BH₃⁷⁺ as a kite: a two-sided bound from Temple's inequality, with the next level bounded by Sturmians

An electron moves around these fixed nuclei, with positions (x, y, z) in bohr:
  1: charge 5 at (0.013, 0, 0)
  2: charge 1 at (−0.707, 0, 0)
  3: charge 1 at (−0.467, 0.24, 0)
  4: charge 1 at (−0.467, −0.24, 0)
E is the ground-state energy. In atomic units, without the constant repulsion between the nuclei, H = −∇²/2 + V, where V is the sum over the nuclei of −(charge)/(distance from the nucleus). Write Δ for ∇².
A variational calculation with many Gaussians gives E ≈ −17.771 (computed). It guides the search, but the proof does not rely on it. The task is to bound E from both sides, without a basis set. Proved bounds are rounded outwards at each step, and the window comes from the printed bounds.

Let E₁ be the next level among states that are even in y and z, as the lowest one is. On these states (H − E)(H − E₁) ≥ 0, as no level lies between. For a trial state with mean ⟨H⟩ < E₁ and variance σ² = ⟨H²⟩ − ⟨H⟩², that gives
  ⟨H⟩ − σ²/(E₁ − ⟨H⟩) ≤ E ≤ ⟨H⟩ (Temple's inequality).
E₁ may be replaced by a proved lower bound that is still above ⟨H⟩, but not by a variational estimate, which is too high. So first bound E₁ from below.

Let T = (k² − ∇²)/2. By the Birman–Schwinger principle, H has as many levels below −k²/2 as −kT⁻¹V has eigenvalues above k. For one nucleus of charge Z, that operator's eigenvalues are Z/n, and its eigenfunctions are the Sturmians of shell n, which are hydrogen-like orbitals that all have the exponent k. Keep the shells n ≤ N on each nucleus, and raise its other eigenvalues to Z/(N + 1). In the inner product ⟨f|T|g⟩, that gives
  −kT⁻¹V ≤ C + F,
where the number C is the sum of Z/(N + 1) over the nuclei, and F is the sum of Z(1/n − 1/(N + 1)) times the projection on each shell that is kept. F has finite rank, so its eigenvalues are those of a small matrix of the Sturmians' overlaps. These are polynomials times exponentials, such as (1 + kR) exp(−kR) for two 1s Sturmians a distance R apart. If C plus F's second largest eigenvalue on these states is at most k, then E₁ ≥ −k²/2. Each step tries one more shell on each group of nuclei, up to N = 3, and keeps the best if it gains enough. Here are the smallest such k, rounded up, as shells are added, where N is listed for the groups of nuclei {1}, {2} and {3, 4}:
  N | size of the matrix | C | k | F's two largest eigenvalues | −k²/2, rounded down
  1, 1, 1 | 3 | 4.000 | 4.85 | 2.617, 0.844 | −11.8
  2, 1, 1 | 5 | 3.167 | 4.57 | 3.473, 1.403 | −10.5 (kept)
  1, 2, 1 | 5 | 3.833 | 4.81 | 2.670, 0.973 | −11.6
  1, 1, 2 | 6 | 3.667 | 4.75 | 2.799, 1.082 | −11.3
  3, 1, 1 | 9 | 2.750 | 4.55 | 3.891, 1.799 | −10.4
  2, 2, 1 | 7 | 3.000 | 4.52 | 3.535, 1.514 | −10.3
  2, 1, 2 | 8 | 2.833 | 4.45 | 3.678, 1.613 | −10.0 (kept)
One more step, not shown, raises the bound by less than 5% of its distance from the computed E, so it is not kept. At k = 4.45, the condition was verified in interval arithmetic, which proves E₁ ≥ −10.

Terms that are alike share a coefficient, and are written as sums:
  Σ is over all the nuclei
  Σ_A is over nucleus 1
  Σ_B is over nucleus 2
  Σ_C is over nuclei 3 and 4
  Σ_K is over the pairs (2, 3) and (2, 4), 0.34 apart
  Σ_M is over the pairs (1, 3) and (1, 4), 0.54 apart
  Σ_N is over the pair (1, 2), 0.72 apart
  Σ_U is over the triple (1, 3, 4)
Inside a sum, a, b and d are the electron's distances from the first, second and third nucleus. So |∇a| = 1 and Δa = 2/a, and c = ∇a·∇b is the cosine of the angle between the directions to the two nuclei. Also r² = x² + y² + z².

Now take ψ = P, with P a combination of Slater-like functions, so that Hψ = VP − ΔP/2. The variance is the mean square of Hψ/ψ − ⟨H⟩, the deviation of the local energy. The tables of regions show where that is large, but do not steer the search. Each round scans a fixed list of functions, with exponents and constants sized from the variational calculation, skipping any that are nearly combinations of those in use. Of the candidates that do not raise ⟨H⟩ too far, it keeps the one that gives the least σ². The others shown are sampled afterwards, favouring a low σ² or ⟨H⟩ but leaving out near-ties with the one kept. These rounds are only computed, and the last state is then treated rigorously.

Using the computed E, draw an exponent at random near 0.9√(−2E), and round it. Start with equal orbitals on all the nuclei, P = Σ(exp(−5.7a)).
Then ⟨H⟩ ≈ −11.83 and σ² ≈ 240. Temple's correction is about 240/1.8 ≈ 130.

Round 1. The variance comes from these regions:
  region | probability | share of σ² | mean deviation there
  within 0.1 of nucleus 1 | 2% | 1% | −9
  within 0.1 of nucleus 2 | 2% | 27% | 36
  within 0.1 of nucleus 3 or 4 | 5% | 53% | 36
  in between | 86% | 18% | −3
  over 0.5 from every nucleus | 5% | 1% | −6
Some of the candidates have these Laplacians:
  f = Σ_N(exp(−5.7a)/(1 + b)), Δf = Σ_N((−11.4/(a(1 + b)) + 32.49/(1 + b) − 2/(b(1 + b)²) + 11.4c/(1 + b)² + 2/(1 + b)³) exp(−5.7a)).
  f = Σ_B(exp(−10a)), Δf = Σ_B((100 − 20/a) exp(−10a)).
  f = Σ_C(a² exp(−5.7a)), Δf = Σ_C((6 − 34.2a + 32.49a²) exp(−5.7a)).
  f = Σ_K((a − b) exp(−5.7a)), Δf = Σ_K((2/a − 11.4(a − b)/a − 2/b + 11.4(c − 1) + 32.49(a − b)) exp(−5.7a)).
  f = Σ_M(exp(−5.7a)/(0.3 + b)), Δf = Σ_M((−11.4/(a(0.3 + b)) + 32.49/(0.3 + b) − 2/(b(0.3 + b)²) + 11.4c/(0.3 + b)² + 2/(0.3 + b)³) exp(−5.7a)).
  f = Σ_A(exp(−5.7a)), Δf = Σ_A((32.49 − 11.4/a) exp(−5.7a)).
With the coefficients that minimize σ² for each of the 90 candidates, the results include:
  function | its coefficient | ⟨H⟩ | σ²
  Σ_N(exp(−5.7a)/(1 + b)) | 53 | −17.53 | 17.2
  Σ_B(exp(−10a)) | −0.50 | −12.40 | 191
  Σ_C(a² exp(−5.7a)) | 31 | −12.33 | 39.6
  Σ_K((a − b) exp(−5.7a)) | 0.72 | −12.36 | 199
  Σ_M(exp(−5.7a)/(0.3 + b)) | 18 | −17.29 | 27.1
  Σ_A(exp(−5.7a)) | 35 | −17.49 | 16.3
Keep Σ_A(exp(−5.7a)). Rounded, P = Σ(exp(−5.7a)) + 40 Σ_A(exp(−5.7a)).
Then ⟨H⟩ ≈ −17.5 and σ² ≈ 16. Temple's correction is about 16/7.5 ≈ 2.1.

Round 2. The variance comes from these regions:
  region | probability | share of σ² | mean deviation there
  within 0.1 of nucleus 1 | 10% | 75% | 7
  within 0.1 of nucleus 2 | under 0.5% | 1% | 16
  within 0.1 of nucleus 3 or 4 | under 0.5% | 1% | 1
  in between | 84% | 23% | −0.9
  over 0.5 from every nucleus | 6% | under 0.5% | −1.0
Some of the candidates have these Laplacians:
  f = Σ_N((b − a) exp(−5.7b)), Δf = Σ_N((−2/a + 2/b − 11.4(b − a)/b + 11.4(c − 1) + 32.49(b − a)) exp(−5.7b)).
  f = Σ_M(exp(−2.85a − 2.85b)), Δf = Σ_M((−5.7/a − 5.7/b + 16.245(1 + c)) exp(−2.85a − 2.85b)).
  f = Σ_K(ab exp(−2.85a − 2.85b)), Δf = Σ_K((2a/b + 2b/a − 5.7a(2 + c) − 5.7b(2 + c) + 2c + 16.245ab(1 + c)) exp(−2.85a − 2.85b)).
  f = Σ_M(ab exp(−5a − 5b)), Δf = Σ_M((2a/b + 2b/a − 10a(2 + c) − 10b(2 + c) + 2c + 50ab(1 + c)) exp(−5a − 5b)).
With the coefficients that minimize σ² for each of the 89 candidates, the results include:
  function | its coefficient | ⟨H⟩ | σ²
  Σ_N((b − a) exp(−5.7b)) | 1.0 | −17.52 | 15.6
  Σ_M(exp(−2.85a − 2.85b)) | −48 | −17.74 | 1.98
  Σ_K(ab exp(−2.85a − 2.85b)) | 16 | −17.42 | 11.1
  Σ_U((a + b + d) exp(−1.9a − 1.9b − 1.9d)) | 97 | −17.63 | 3.10
  x² exp(−5.7√(0.05 + r²))/(0.05 + r²) | 12 | −17.54 | 13.6
  Σ_M(ab exp(−5a − 5b)) | 170 | −17.75 | 2.25
Keep Σ_M(exp(−2.85a − 2.85b)). Rounded, P = Σ(exp(−5.7a)) − 100 Σ_A(exp(−5.7a)) − 50 Σ_M(exp(−2.85a − 2.85b)).
Then ⟨H⟩ ≈ −17.73 and σ² ≈ 2.0. Temple's correction is about 2.0/7.7 ≈ 0.26.

Round 3. The variance comes from these regions:
  region | probability | share of σ² | mean deviation there
  within 0.1 of nucleus 1 | 8% | 22% | 1.1
  within 0.1 of nucleus 2 | under 0.5% | 14% | −21
  within 0.1 of nucleus 3 or 4 | 1% | 20% | 7
  in between | 85% | 44% | −0.1
  over 0.5 from every nucleus | 6% | under 0.5% | −0.37
Some of the candidates have these Laplacians:
  f = Σ_M(ab exp(−2.85a − 2.85b)), Δf = Σ_M((2a/b + 2b/a − 5.7a(2 + c) − 5.7b(2 + c) + 2c + 16.245ab(1 + c)) exp(−2.85a − 2.85b)).
  f = Σ_A(a² exp(−5.7a)), Δf = Σ_A((6 − 34.2a + 32.49a²) exp(−5.7a)).
  f = Σ_A(a exp(−5.7a)), Δf = Σ_A((2/a − 22.8 + 32.49a) exp(−5.7a)).
With the coefficients that minimize σ² for each of the 88 candidates, the results include:
  function | its coefficient | ⟨H⟩ | σ²
  Σ_M(ab exp(−2.85a − 2.85b)) | 240 | −17.733 | 1.14
  Σ_A(a² exp(−5.7a)) | −57 | −17.744 | 1.79
  Σ_M(ab exp(−5a − 5b)) | 260 | −17.757 | 0.551
  Σ_A(a exp(−5.7a)) | 140 | −17.752 | 0.401
Keep Σ_A(a exp(−5.7a)). Rounded, P = Σ(exp(−5.7a)) + 330 Σ_A(exp(−5.7a)) + 90 Σ_M(exp(−2.85a − 2.85b)) + 140 Σ_A(a exp(−5.7a)).
Then ⟨H⟩ ≈ −17.755 and σ² ≈ 0.41. Temple's correction is about 0.41/7.8 ≈ 0.053.

Round 4. The variance comes from these regions:
  region | probability | share of σ² | mean deviation there
  within 0.1 of nucleus 1 | 8% | 1% | −0.04
  within 0.1 of nucleus 2 | under 0.5% | 13% | −11
  within 0.1 of nucleus 3 or 4 | under 0.5% | 23% | 3.3
  in between | 85% | 54% | −0.1
  over 0.5 from every nucleus | 7% | 9% | 0.6
Some of the candidates have these Laplacians:
  f = Σ_K(exp(−2.85a − 2.85b)), Δf = Σ_K((−5.7/a − 5.7/b + 16.245(1 + c)) exp(−2.85a − 2.85b)).
  f = Σ_M(exp(−7.5a − 7.5b)), Δf = Σ_M((−15/a − 15/b + 112.5(1 + c)) exp(−7.5a − 7.5b)).
  f = Σ_M((a² − b²) exp(−10a)), Δf = Σ_M((−60a + 20b²/a + 100a² − 100b² + 40bc) exp(−10a)).
  f = Σ_N(exp(−2.85a − 2.85b)), Δf = Σ_N((−5.7/a − 5.7/b + 16.245(1 + c)) exp(−2.85a − 2.85b)).
With the coefficients that minimize σ² for each of the 87 candidates, the results include:
  function | its coefficient | ⟨H⟩ | σ²
  Σ_K(exp(−2.85a − 2.85b)) | −3.3 | −17.7648 | 0.167
  Σ_M(exp(−7.5a − 7.5b)) | −100 | −17.7591 | 0.317
  Σ_M((a² − b²) exp(−10a)) | 11 | −17.7533 | 0.373
  Σ_N(exp(−2.85a − 2.85b)) | −120 | −17.7670 | 0.0946
Keep Σ_N(exp(−2.85a − 2.85b)). Rounded, P = Σ(exp(−5.7a)) − 480 Σ_A(exp(−5.7a)) − 110 Σ_M(exp(−2.85a − 2.85b)) − 182 Σ_A(a exp(−5.7a)) − 120 Σ_N(exp(−2.85a − 2.85b)).
Then ⟨H⟩ ≈ −17.767 and σ² ≈ 0.097. Temple's correction is about 0.097/7.8 ≈ 0.012.
One more round finds a smaller σ², but it is below the search's preset floor on σ², so that state is not kept, and the search stops.

For the last state kept, integration with interval arithmetic on boxes, with separate bounds at the nuclei and far away, gives −17.7678 ≤ ⟨H⟩ ≤ −17.7657 and σ² ≤ 0.0976. Temple's correction is at most 0.0976/7.76 ≤ 0.0126, which proves −17.7804 ≤ E ≤ −17.7657, a window of 0.015.